One electron on the bare nuclei of C₄H₄O₄ (SMILES C=C(C(=O)O)C(=O)O)

The 12 nuclei of C₄H₄O₄ are fixed by this idealized Z-matrix, in bohr and degrees:
C1
C2 C1 2.55
C3 C2 2.8 C1 120
O4 C3 2.3 C2 127 C1 180
O5 C3 2.55 C2 114 C1 0
C6 C2 2.8 C1 120 C3 180
O7 C6 2.3 C2 127 C1 180
O8 C6 2.55 C2 114 C1 0
H9 C1 2.05 C2 122 C3 180
H10 C1 2.05 C2 122 C3 0
H11 O5 1.85 C3 103 C2 180
H12 O8 1.85 C6 103 C2 180
One nonrelativistic electron in ℝ³ has H = −½Δ − Σ Zᵢ/rᵢ in atomic units. We enclose the deepest levels of this ion, C₄H₄O₄⁵⁹⁺.

Bounds are rounded outwards (lower ones down, upper ones up). Percentages come from the printed numbers.

Near a nucleus Z, the other 11 attract by Φ + U₁ + U₂ + …, where the multipole Uₗ has the angular mean square (Mₗrˡ)²/(2l+1), so M₁ is the field. Its 1s level should be near e = −Z²/2 − Φ. Distances are shown rounded, but all sums use them unrounded.
C1: Φ = 6/2.55 + 2×6/4.63 + 2×8/6.79 + 2×8/5.11 + 2×1/2.05 + 2×1/6.93 ≈ 11.690, so e ≈ −29.690. The fields, 0.92 from C2, 0.31 from O5, 0.31 from O8, 0.28 from C3 and 7 more, combine to M₁ = 1.78; M₂ = 0.508 and M₃ = 0.197.
C2: Φ = 6/2.55 + 2×6/2.8 + 2×8/4.57 + 2×8/4.49 + 2×1/4.03 + 2×1/5.99 ≈ 14.535, so e ≈ −32.535. The fields, 0.92 from C1, 0.77 from C3, 0.77 from C6, 0.40 from O5 and 7 more, combine to M₁ = 0.342; M₂ = 0.647 and M₃ = 0.276.
C3 and C6: Φ = 6/4.63 + 6/2.8 + 8/2.3 + 8/2.55 + 6/4.85 + 8/5.62 + 8/7.07 + 1/6.53 + 1/5.08 + 1/3.47 + 1/8.31 ≈ 14.604, so e ≈ −32.604. The fields at C3, 1.5 from O4, 1.2 from O5, 0.77 from C2, 0.28 from C1 and 7 more, combine to M₁ = 0.277; M₂ = 0.846 and M₃ = 0.453.
O4 and O7: Φ = 6/6.79 + 6/4.57 + 6/2.3 + 8/4.18 + 6/5.62 + 8/5.41 + 8/8.13 + 1/8.56 + 1/7.38 + 1/4.09 + 1/8.96 ≈ 10.858, so e ≈ −42.858. The fields at O4, 1.1 from C3, 0.46 from O5, 0.29 from C2, 0.27 from O7 and 7 more, combine to M₁ = 2.21; M₂ = 0.601 and M₃ = 0.224.
O5 and O8: Φ = 6/5.11 + 6/4.49 + 6/2.55 + 8/4.18 + 6/7.07 + 8/8.13 + 8/8.98 + 1/7.16 + 1/4.48 + 1/1.85 + 1/10.4 ≈ 10.500, so e ≈ −42.500. The fields at O5, 0.92 from C3, 0.46 from O4, 0.30 from C2, 0.29 from H11 and 7 more, combine to M₁ = 1.93; M₂ = 0.480 and M₃ = 0.190.

Cutting space into disjoint balls and their exterior, with Neumann conditions, lowers every level. For a nucleus alone in a ball of radius d, the slopes of hydrogen's regular s and p solutions at Zd give floors, in units of Z²: O (d = 0.7) has its first two levels above −0.503×64 and −0.181×64; C (d = 0.8) has its first two levels above −0.509×36 and −0.193×36; H (d = 0.5) has no level under −3.056. In C3's ball the others attract by at most Σ Z/(distance − 0.8) ≈ 6/3.83 + 6/2 + 8/1.5 + 8/1.75 + 6/4.05 + 8/4.82 + 8/6.27 + 1/5.73 + 1/4.28 + 1/2.67 + 1/7.51, which rounds up to 19.9. The exterior's potential is harmonic, so it is lowest on some ball's surface. For each ball, here are that attraction, the floors under its first two levels, and the floor under the potential on its surface.
ball | others | first | second | surface
C1 | 14.9 | −33.3 | −21.9 | −22.4
C2 | 19.1 | −37.5 | −26.1 | −26.6
C3, C6 | 19.9 | −38.3 | −26.9 | −27.4
O4, O7 | 13.3 | −45.5 | −24.9 | −24.8
O5, O8 | 12.9 | −45.1 | −24.5 | −24.4
H11 (the worst H) | 15.1 | −18.2 | – | −17.1
So at most 8 levels lie under ρ = −27.4, set by C3's surface, and the ground energy is at least −45.5, against −1800 for the united atom.

With that count, Temple's lower bound lies about σ²/(−27.4 − e) under the energy of a trial function with variance σ². A plain 1s has σ² ≈ M₁²/Z² + 9M₂²/2Z⁴ + 45M₃²/Z⁶. The factor 1 + Σ Uₗ(1/(lZ²) + r/((l+1)Z)), over l ≤ L, cancels those multipoles and gains about 9M₁²/4Z⁴ + 15M₂²/2Z⁶ + 525M₃²/8Z⁸.
C1: σ² ≈ 1.78²/36 + 0.508²/288 + 0.197²/1037 ≈ 0.089, and with every remainder bounded it is at most 0.090, costing 0.090/2.29 = 0.039. Polarizing gains 0.0055 + 4.1×10⁻⁵ + 1.5×10⁻⁶, and leaves σ² ≤ 0.0018, 0.00035, 0.00029 for L = 1, 2, 3.
C2: σ² ≈ 0.342²/36 + 0.647²/288 + 0.276²/1037 ≈ 0.0048, and with every remainder bounded it is at most 0.0049, costing 0.0049/5.14 = 0.00095. Polarizing gains 0.00020 + 6.7×10⁻⁵ + 3.0×10⁻⁶, and leaves σ² ≤ 0.0016, 9.0×10⁻⁵, 6.8×10⁻⁶ for L = 1, 2, 3.
C3 and C6: σ² ≈ 0.277²/36 + 0.846²/288 + 0.453²/1037 ≈ 0.0048, and with every remainder bounded it is at most 0.0051, costing 0.0051/5.20 = 0.00098. Polarizing gains 0.00013 + 0.00012 + 8.0×10⁻⁶, and leaves σ² ≤ 0.0029, 0.00027, 3.1×10⁻⁵ for L = 1, 2, 3.
O4 and O7: σ² ≈ 2.21²/64 + 0.601²/910 + 0.224²/5825 ≈ 0.077, and with every remainder bounded it is at most 0.077, costing 0.077/15.5 = 0.0050. Polarizing gains 0.0027 + 1.0×10⁻⁵ + 2.0×10⁻⁷, and leaves σ² ≤ 0.00065, 7.0×10⁻⁵, 5.7×10⁻⁵ for L = 1, 2, 3.
O5 and O8: σ² ≈ 1.93²/64 + 0.480²/910 + 0.190²/5825 ≈ 0.058, and with every remainder bounded it is at most 0.059, costing 0.059/15.1 = 0.0039. Polarizing gains 0.0020 + 6.6×10⁻⁶ + 1.4×10⁻⁷, and leaves σ² ≤ 0.00040, 4.3×10⁻⁵, 3.4×10⁻⁵ for L = 1, 2, 3.

Lehmann's method treats the 8 functions together: if (H−λ)(H−ρ) is negative on the span of m of them, m levels lie between λ and ρ. Terms between sites are bounded by Cauchy–Schwarz. This and Ritz's upper bounds take 1.2 s of interval arithmetic. The table has each level's enclosure without polarization, its widths before rounding as L grows, and the best enclosure.
level | near | L=0 | widths at L=1, 2, 3 | best | width/Φ
1 | O4/O7 | [−42.8634, −42.8583] | 4×10⁻⁵, 4×10⁻⁶, 3×10⁻⁶ | [−42.861090, −42.861086] | 4×10⁻⁵%
2 | O4/O7 | [−42.8634, −42.8583] | 4×10⁻⁵, 4×10⁻⁶, 3×10⁻⁶ | [−42.861090, −42.861086] | 4×10⁻⁵%
3 | O5/O8 | [−42.5034, −42.4995] | 3×10⁻⁵, 3×10⁻⁶, 2×10⁻⁶ | [−42.501568, −42.501565] | 3×10⁻⁵%
4 | O5/O8 | [−42.5034, −42.4995] | 3×10⁻⁵, 3×10⁻⁶, 2×10⁻⁶ | [−42.501568, −42.501565] | 3×10⁻⁵%
5 | C3/C6 | [−32.60496, −32.60398] | 0.0006, 6×10⁻⁵, 2×10⁻⁵ | [−32.60426, −32.60423] | 0.0002%
6 | C3/C6 | [−32.60495, −32.60398] | 0.0006, 6×10⁻⁵, 1×10⁻⁵ | [−32.60425, −32.60423] | 0.0001%
7 | C2 | [−32.53547, −32.53451] | 0.0003, 2×10⁻⁵, 6×10⁻⁶ | [−32.534796, −32.534789] | 5×10⁻⁵%
8 | C1 | [−29.730, −29.689] | 0.0008, 0.0001, 0.0001 | [−29.6956, −29.6954] | 0.002%

C3 and C6, 4.85 apart, have an element of H − e of at most 4×10⁻⁶ between their functions. Levels 5 and 6 aren't resolved, and differ by at most 3.0×10⁻⁵. The O levels spread over at least 0.359, from O4/O7 up to O5/O8. The C levels spread over at least 2.90, from C3/C6 up to C1. To more digits C1's e is in [−29.6898229, −29.6898228], so level 8 lies between 0.00557 and 0.00578 below it. The balls' −45.5 was 6.2% too low.